Exactly solvable pieces for the spin-1/2 Heisenberg model on a bond-depleted face-centred cubic lattice, J = (1, −1, 1, 1)

Spins 1/2 sit on an infinite face-centred cubic lattice with 1/9 of its bonds removed. Its 3D cell has three sites (A, B1, B2), and B1(−1,0,0) is B1 shifted by (−1,0,0) cells. Each cell's 16 bonds form four symmetry classes:
class 1, J₁ = 1: A–B1, A–B1(−1,0,0), A–B1(0,−1,0), A–B1(−1,−1,0), A–B2, A–B2(1,0,0), A–B2(0,−1,0), A–B2(1,−1,0) (making sheets)
class 2, J₂ = −1: B1–B2(0,0,−1), B1–B2(1,0,−1), B1–B2(0,−1,−1), B1–B2(1,−1,−1) (making sheets)
class 3, J₃ = 1: A–A(1,0,0), A–A(0,1,0) (making sheets)
class 4, J₄ = 1: B1–B1(0,1,0), B2–B2(1,0,0) (making chains)
H = Σ J Sᵢ·Sⱼ counts each bond once, with ħ = 1. Bound the ground-state energy per site, e.

Decimal bounds are rounded outwards (lower ones down, upper ones up). Gaps and percentages come from the printed numbers.

Let cₖ be the mean of ⟨S·S⟩ over class k. The classes have 8/3, 4/3, 2/3 and 2/3 bonds per site, so e = (8/3)c₁ − (4/3)c₂ + (2/3)c₃ + (2/3)c₄. An operator inequality on a small piece, averaged over its symmetry copies, constrains c₁, c₂, c₃ and c₄ in any state. Minimizing e under such constraints gives a lower bound. A piece's sites are numbered as listed, and a sum of spins shares its letter with its quantum number.

Single bonds allow −3/4 ≤ c₁, c₂, c₃, c₄ ≤ 1/4, so e ≥ −10/3, with the optimum c = (−3/4, 1/4, −3/4, −3/4).

Stars.
(a) On the six-arm star {B1, A, A(1,0,0), A(0,1,0), B1(0,1,0), B1(0,−1,0), A(1,1,0)}, K = S₂+…+S₇ and T = S₁+K give S₁·K = (1/2)T(T+1) − (1/2)K(K+1) − 3/8, with minimum −2 at (K, T) = (3, 5/2) (next −3/2 at (2, 3/2), then −1 at (1, 1/2)). Its bonds 1–2, 1–3, 1–4, 1–7 (class 1) and 1–5, 1–6 (class 4) give 4c₁ + 2c₄ ≥ −2, which the last optimum's −9/2 violates.
(b) On the twelve-arm star {A, B1, B2, A(1,0,0), A(−1,0,0), A(0,1,0), A(0,−1,0), B1(−1,0,0), B1(0,−1,0), B2(1,0,0), B2(0,−1,0), B1(−1,−1,0), B2(1,−1,0)}, K = S₂+…+S₁₃ and T = S₁+K give S₁·K = (1/2)T(T+1) − (1/2)K(K+1) − 3/8, with minimum −7/2 at (K, T) = (6, 11/2) (next −3 at (5, 9/2), then −5/2 at (4, 7/2)). Its eight class-1 and four class-3 bonds give 8c₁ + 4c₃ ≥ −7/2, which the last optimum's −9 violates.
By c₂ ≤ 1/4, (a) and (b), e = (4/3)(−c₂) + (1/3)(4c₁ + 2c₄) + (1/6)(8c₁ + 4c₃) ≥ −1/3 − 2/3 − 7/12 = −19/12, now at c = (−5/16, 1/4, −1/4, −3/8).

Simplices.
(c) On the triangle {A, B1, A(0,1,0)}, T = S₁+S₂+S₃ gives S₁·S₂ + S₁·S₃ + S₂·S₃ = (1/2)T(T+1) − 9/8, with minimum −3/4 at T = 1/2 (next 3/4 at 3/2). Its bonds 1–2, 2–3 (class 1) and 1–3 (class 3) give 2c₁ + c₃ ≥ −3/4, which the last optimum's −7/8 violates.
(d) The triangle {A, B1, B1(0,−1,0)} has the levels of (c). Its bonds 1–2, 1–3 (class 1) and 2–3 (class 4) give 2c₁ + c₄ ≥ −3/4, which the last optimum's −1 violates.
By c₂ ≤ 1/4, (c) and (d), e = (4/3)(−c₂) + (2/3)(2c₁ + c₃) + (2/3)(2c₁ + c₄) ≥ −1/3 − 1/2 − 1/2 = −4/3, now at c = (−5/16, 1/4, −1/8, −1/8).

Complete multipartite pieces gain nothing, as c = (−1/4, 1/4, −1/4, −1/4) has the same energy and satisfies the earlier ones and all 13 inequalities kept for these pieces, which aren't listed here.

Pieces with weighted inner bonds.
(e) On the triangle {B1, B2(0,0,−1), B2(1,0,−1)}, K = S₂+S₃ and T = S₁+K give −2S₁·K + S₂·S₃ = −T(T+1) + (3/2)K(K+1), with minimum −3/4 at (K, T) = (0, 1/2) and (1, 3/2) (next 9/4 at (1, 1/2)). Its bonds 1–2, 1–3 (class 2) and 2–3 (class 4), counted with their weights, give −4c₂ + c₄ ≥ −3/4, which the last optimum's −5/4 violates.
(f) On the 6-site piece {A, A(1,0,0), B2(1,0,0), B2(1,−1,0), B1, B1(0,−1,0)}, K = S₁+S₂, L = S₅+S₆, M = S₃+S₄+L and T = K+M give K·M + S₅·S₆ + 2S₁·S₂ = (1/2)T(T+1) − (1/2)M(M+1) + (1/2)L(L+1) + (1/2)K(K+1) − 9/4, with minimum −9/4 at (K, L, M, T) = (0, 0, 0, 0), (0, 0, 1, 1), (1, 0, 1, 0) and (1, 1, 2, 1) (next −5/4). Its bonds 1–3, 1–4, 1–5, 1–6, 2–3, 2–4, 2–5, 2–6 (class 1), 1–2 (class 3) and 5–6 (class 4), counted with their weights, give 8c₁ + 2c₃ + c₄ ≥ −9/4, which the last optimum's −11/4 violates.
By (e) and (f), e = (1/3)(−4c₂ + c₄) + (1/3)(8c₁ + 2c₃ + c₄) ≥ −1/4 − 3/4 = −1, now at c = (−3/20, 1/10, −7/20, −7/20).

Trial states give upper bounds.
Put B1 and B2 down and A up in every cell. Then 8 of 8, 0 of 4, 0 of 2 and 0 of 2 bonds are antiparallel, so c = (−1/4, 1/4, 1/4, 1/4) and e ≤ −2/3 < −0.6666.
On each antiparallel bond, with i up and j down, now apply exp(−2iθ SˣᵢSʸⱼ), and write s = sin θ, u = cos θ. These gates commute, and a partner of spin S shortens a site's mean spin by u^(2S). Summing 2S over a site's partners gives m = 8 (A) and 4 (B1, B2). With g = uᵐ⁻¹, a gated bond's ⟨S·S⟩ is multiplied by gᵢgⱼ + s(gᵢ + gⱼ), and any other's by u^(2S) for each partner that its ends don't share:
  c₁ = −(1/4)u¹⁰ − (1/4)su³ − (1/4)su⁷
  c₂ = (1/4)u⁸
  c₃ = (1/4)u⁸
  c₄ = (1/4)u⁴
At s = 0.16, c ≈ (−0.2946, 0.2254, 0.2254, 0.2374) and e ≤ −0.7776.

Each row keeps the pieces above it, except in the last column. Gaps run from the exact fractions above to the −0.7776 of the gated state, relative to its magnitude.
pieces added | inequalities kept for these pieces (the strongest for each left side) | e ≥ | gap | e ≥ from these and single bonds
single bonds | 8 | −3.3334 | 329% | −3.3334
stars | 27 | −1.5834 | 104% | −1.5834
simplices | 4 | −1.3334 | 71% | −1.3334
complete multipartite pieces | 13 | −1.3334 | 71% | −1.7500
pieces with weighted inner bonds | 231 | −1.0000 | 29% | −1.0000
The last column also rests on:
  6c₁ + 2c₃ ≥ −2, from equal weights on the square pyramid {A, B1, B2(1,0,0), A(1,0,0), A(0,1,0)}
  8c₁ ≥ −3, from equal weights on the complete bipartite graph of 2 + 4 sites {A, A(1,0,0), B1, B1(0,−1,0), B2(1,0,0), B2(1,−1,0)}
  for complete multipartite pieces, e = (4/3)(−c₂) + (2/3)c₄ + (1/3)(6c₁ + 2c₃) + (1/12)(8c₁) ≥ −1/3 − 1/2 − 2/3 − 1/4 = −7/4
Of the inequalities kept in all rows together, 267 aren't printed above, as no bound in the table needs them.

So −1.0000 ≤ e ≤ −0.7776. The gated state leaves slack 0.0858 in (e) and 0.5814 in (f). Multiplied by 1/3 and 1/3, that is 13% and 87% of the gap of 0.2224. With e ≤ −0.7776, single bonds and the lettered inequalities force −0.375 ≤ c₁ ≤ 0.084; c₂ ≥ −0.167.

Varying J₃ alone also uses:
  4c₁ + 4c₃ ≥ −2, from equal weights on the square pyramid {B1, A, A(1,1,0), A(1,0,0), A(0,1,0)}
  11c₁ + 4c₃ + 2c₄ ≥ −15/4, from weights 5 (1–2) and 2 (1–3, 1–4, 1–5, 2–3, 2–4, 2–5) on the 5-site piece {A, B1, A(1,0,0), A(0,1,0), B1(0,−1,0)}
  8c₁ + 3c₃ ≥ −9/4, from weights 3 (1–2) and 1 (1–3, 1–4, 1–5, 1–6, 2–3, 2–4, 2–5, 2–6) on the 6-site piece {A, A(1,0,0), B1, B1(0,−1,0), B2(1,0,0), B2(1,−1,0)}
  16c₁ + 4c₄ ≥ −4, from weights 2 (1–2, 1–3, 1–4, 1–5, 1–6, 1–7, 1–8, 1–9) and 1 (2–3, 4–5, 6–7, 8–9) on the four-triangle windmill {A, B1, B1(0,−1,0), B2, B2(1,0,0), B1(−1,0,0), B1(−1,−1,0), B2(0,−1,0), B2(1,−1,0)}
The bound is then a broken line:
J₃ | optimal c | e ≥
0 to 3/4 | (−5/16, 1/4, 1/12, 1/4) | −1 + (1/18)J₃
3/4 to 1 | (−3/16, 1/8, −1/4, −1/4) | −5/6 − (1/6)J₃
1 to 2 | (−3/20, 1/10, −7/20, −7/20) | −23/30 − (7/30)J₃